Closed-walk bounds for the Γ-matrix Kitaev model on the square-kagome lattice with centred squares, K = (1, 1, 1)

Spins 3/2, each with five anticommuting Hermitian matrices Γ that square to 1, sit on the infinite square-kagome lattice with centred squares. Its 2D cell has seven sites (A1 to A4, B1, B2, C), and B1(0,−1) is B1 shifted by (0,−1) cells. Each cell's 16 bonds form three symmetry classes:
class 1, K₁ = 1: A1–B1, A1–B2, A2–B1(0,−1), A2–B2(1,0), A3–B1(0,−1), A3–B2, A4–B1, A4–B2(1,0) (making a connected net)
class 2, K₂ = 1: A1–A3, A1–A4, A2–A3, A2–A4 (making squares)
class 3, K₃ = 1: A1–C, A2–C, A3–C, A4–C (spokes, making four-arm stars)
A site uses a different Γ for each of its bonds in H = Σ K ΓᵢΓⱼ. Bound the ground-state energy per site, e, without assuming a flux sector.

Bounds are rounded outwards (lower ones down, upper ones up), and any percentage after “over” down. Gaps come from the printed bounds.

Kitaev's mapping turns H into free Majorana fermions with conserved bond signs uᵢⱼ = −uⱼᵢ = ±1. For the best signs, e = −⟨|ε|⟩/2, averaged over the eigenvalues ε of Mᵢⱼ = iKuᵢⱼ. Row sums show |ε| ≤ 5. The moments μₙ = ⟨εⁿ⟩ count closed walks, and odd loops cancel against their reverses. Let w₁, w₂, w₃ be the mean product of iu around these loops, from −1 (π flux) to 1:
w₁: A1–A3–A2–C, four squares a cell
w₂: A1–B1–A4–C, four squares a cell
w₃: A1–A3–A2–A4, one square a cell
With ΣK² = 5 at A1, 4 at B1 and 4 at C,
  μ₂ = 32/7
  μ₄ = 264/7 + (32/7)w₁ + (32/7)w₂ + (8/7)w₃
  μ₆ = 2552/7 + 96w₁ + (624/7)w₂ + (192/7)w₃ + (264/7)v
where −1 ≤ v ≤ 1 averages the 22 further loops a cell that 6 steps can trace.

Cauchy–Schwarz gives e ≥ −√μ₂/2 ≥ −1.0691. An even polynomial that touches t = |ε| from above at 3/2 and 3 uses more:
  8019 + 6075t² − 432t⁴ + 16t⁶ − 13122t = (2t − 3)²(t − 3)²(99 + 36t + 4t²) ≥ 0.
Averaging gives 13122⟨|ε|⟩ ≤ 25331 − (3072/7)w₁ − (3840/7)w₂ − (384/7)w₃ + (4224/7)v, which is at most 188837/7, at w₁ = −1, w₂ = −1, w₃ = −1 and v = 1. So e ≥ −188837/183708 > −1.0280.

For a trial sector, take u = 1 along each bond as listed, but −1 on A2–B2(1,0), A3–B2, A2–C, A4–C, A3(0,1)–B2(0,1), A4(0,1)–B2(1,1), A1(0,1)–C(0,1) and A3(0,1)–C(0,1), repeated by (1,1) and (1,−1). Then w₁ = −1, w₂ = −1 and w₃ = 1, and this sector has μ₄ = 208/7 and μ₆ = 224. Hölder's inequality gives e ≤ −√(μ₂³/μ₄)/2 ≤ −0.8965, and polynomials under |ε| of degree 8, 12 and 60 give −0.9614, −0.9837 and −0.9971. An uncertified band sum is −0.9971.

Any even polynomial above |ε| on [0, 5] bounds e from below once every loop is given its worst flux. A linear program picks one of each degree, and Sturm's theorem checks it. The last two columns describe the uncertified optimum, and like the gap they use the loop relations.
degree | loop types | e ≥ | with loop relations | relative gap to −0.9971 | touches at t | w₁, w₂, w₃
2 | 0 | −1.0691 | −1.0691 | 7.2% | 2.1 | –
4 | 3 | −1.0537 | −1.0481 | 5.1% | 2.0, 5.0 | −1, −1, 1
6 | 8 | −1.0264 | −1.0102 | 1.3% | 1.4, 2.8 | −1, −1, 1
8 | 16 | −1.0264 | −1.0077 | 1.1% | 1.4, 2.8, 5.0 | −1, −1, 1
10 | 41 | −1.0264 | −0.9990 | 0.19% | 1.0, 2.2, 3.1 | −1, −1, 1
12 | 241 | −1.0264 | −0.9987 | 0.16% | 1.0, 2.2, 3.1, 5.0 | −1, −1, 1
Two loops of type 1 merge into one of type 3, whose sign is their product. That relation requires −2w₁ − w₃ ≤ 1. Without the relations, the optimum at degree 4 has w₁ = −1 and w₃ = −1, which makes the left side 3.

The best lower bound is the table's entry for degree 12 with loop relations, from a separate polynomial that isn't printed. So −0.9987 ≤ e ≤ −0.9971. At degree 12 with the loop relations, w₁ ≥ −0.91 would force e ≥ −0.9968, so over 95% of those squares have π flux; and w₂ ≥ −0.93 would force e ≥ −0.9968, so over 96% of those squares have π flux; and w₃ ≤ 0.83 would force e ≥ −0.9969, so over 91% of those squares have zero flux.